Five protons in the 0i13/2 shell with a 1/r repulsion: bounds on the lowest I = 35/2 level

Five protons occupy one j = 13/2 orbit, a finite basis of 14 states. In MeV,
H = 2 n₀ + 1.76 n₂ + 1.59 n₄ + 1.49 n₆ + 1.43 n₈ + 1.41 n₁₀ + 1.47 n₁₂,
where n_J counts the pairs of angular momentum J = 0, 2, …, 12. The pair energies are the matrix elements of 1/r between oscillator orbitals, scaled and rounded. Bound E, the lowest of the two levels with total spin I = 35/2.

Bounds are rounded outwards (lower ones down, upper ones up), and the certificate's collected terms down. Gaps and percentages come from the printed numbers.

⟨H⟩ depends only on the mean n_J ≥ 0, so minimizing it under any conditions that every state obeys bounds E from below. There are 5·4/2 = 10 pairs, so E ≥ 10·1.41 = 14.1. Written as a sum over pairs, I² fixes X = 6 n₂ + 20 n₄ + 42 n₆ + 72 n₈ + 110 n₁₀ + 156 n₁₂ at I(I + 1) + 5·3·j(j + 1) = 1295/4 + 2925/4 = 1055. These sum rules give 14.123, at n₈ = 45/38 and n₁₀ = 335/38.

The square of the rank-k multipole operator (k = 2, …, 13) can't be negative. Recoupled into pairs, it is G_k = 5 + 2 Σ R_k(J) n_J ≥ 0, with R_k(J) = −14{13/2 13/2 J; 13/2 13/2 k} (a 6j symbol). With v particles unpaired (the seniority), the quasi-spin Casimir gives n₀ = (5 − v)(11 − v)/28. Only v = 5 occurs here, so n₀ = 0.

Of these 13 inequalities the minimum violates three. Each step imposes the violated one that raises the bound most. Bounds come from the unrounded minima.
1. G₂ = 5 + (260 n₀ + 213 n₂ + 115 n₄ − 6 n₆ − 106 n₈ − 125 n₁₀ + 13 n₁₂)/130 is −4.44 there. Imposing G₂ ≥ 0 gives E ≥ 14.425, at n₆ ≈ 2.28, n₁₀ ≈ 5.34 and n₁₂ ≈ 2.39. In its place, G₈ (which was −0.91) would give 14.168 and G₇ (which was −0.42) would give 14.140.
2. G₇ = 5 − (1385670 n₀ − 330429 n₂ − 177745 n₄ + 409149 n₆ − 465201 n₈ + 488675 n₁₀ + 155727 n₁₂)/692835 is −0.65 there. Imposing G₇ ≥ 0 gives E ≥ 14.425, at n₆ ≈ 2.090, n₈ ≈ 0.4503, n₁₀ ≈ 4.976 and n₁₂ ≈ 2.483.
Now all 13 hold. For a certificate, subtract the conditions with rounded multipliers, collect terms, and give all 10 pairs the lowest coefficient:
H ≥ H − 0.0679 G₂ − 0.0000713 G₇ + 0.000263 (X − 1055)
≥ −0.61733 + 1.86434 n₀ + 1.65029 n₂ + 1.53517 n₄ + 1.50422 n₆ + 1.50425 n₈ + 1.50426 n₁₀ + 1.50425 n₁₂
≥ −0.61733 + 10·1.50422 ≥ 14.424. The unrounded certificate, which isn't printed, proves the stronger 14.425.
Leaving out one group at a time, the linear program falls to 14.140 without the even-rank G_k and by just 5×10⁻⁵ (before rounding) without the odd-rank G_k, and can spare seniority.

Trial states in this sector bound E from above. One of greatest G₂, with n_J ≈ 0, 0.21, 0.99, 0.85, 1.45, 2.61, 3.89, gives E ≤ 14.683. The best I = 35/2 vector in 7 determinants (6 ms), with n_J ≈ 0, 0.002, 0.35, 1.15, 2.40, 2.69, 3.40, gives E ≤ 14.509. The best vector's excess of 0.085 MeV over 14.424 comes from the certificate's terms (multiplier times value in the unrounded state), led by 0.0679·1.06 for G₂ (85%) and 0.03095·0.353 for n₄ (13%). The other 2% is rounding and smaller terms.

For O of the form a†a†a† (T1) or a†a†a (T2), the three-body terms of O†O + OO† ≥ 0 cancel, which leaves 34 matrix conditions on the n_J, of size ≤ 7. Step 2 violates nine, above all T2 at rank 5/2. That one implies −51 n₀ + 47 n₂ + 147 n₄ − 4 n₆ + 104 n₈ − 56 n₁₀ + 10 n₁₂ ≥ 0, where step 2 has −215, and this cut alone gives 14.425. With all 34, a minimum (uncertified) has n_J ≈ 0, 0.00, 0.28, 1.19, 2.16, 3.27, 3.10.
conditions | E ≥ | gap | time
sum rules | 14.123 | 113% | <1 ms
linear program | 14.425 | 24% | <1 ms
+ T1 | 14.425 | 24% | 10 ms
+ T2 | 14.474 | 10% | 40 ms
Gaps to the upper bound are shares of the 0.343 MeV of binding below 14.852, the mean energy of all states. So 14.474 ≤ E ≤ 14.509 MeV, with the lower bound from the T2 row, whose own certificate isn't printed.

Nearby spins have these numbers of levels, two lower bounds and upper bound.
I | levels | linear program | + T1, T2 | E ≤
27/2 | 5 | 14.458 | 14.523 | 14.580
29/2 | 5 | 14.451 | 14.512 | 14.571
31/2 | 3 | 14.443 | 14.500 | 14.622
33/2 | 3 | 14.434 | 14.487 | 14.538
35/2 | 2 | 14.425 | 14.474 | 14.509
37/2 | 2 | 14.415 | 14.460 | 14.522
39/2 | 1 | 14.405 | 14.446 | 14.498
41/2 | 1 | 14.394 | 14.432 | 14.589
A further trial vector, of unrestricted spin, puts the ground state at or below 14.482. Run on all 22 possible spins, listed or not, the linear program leaves 21/2 ≤ I ≤ 45/2 for it, the least bound among the rest being 14.484 at I = 19/2. Adding T1 and T2 leaves 35/2 ≤ I ≤ 45/2, the least bound among the rest being 14.487 at I = 33/2.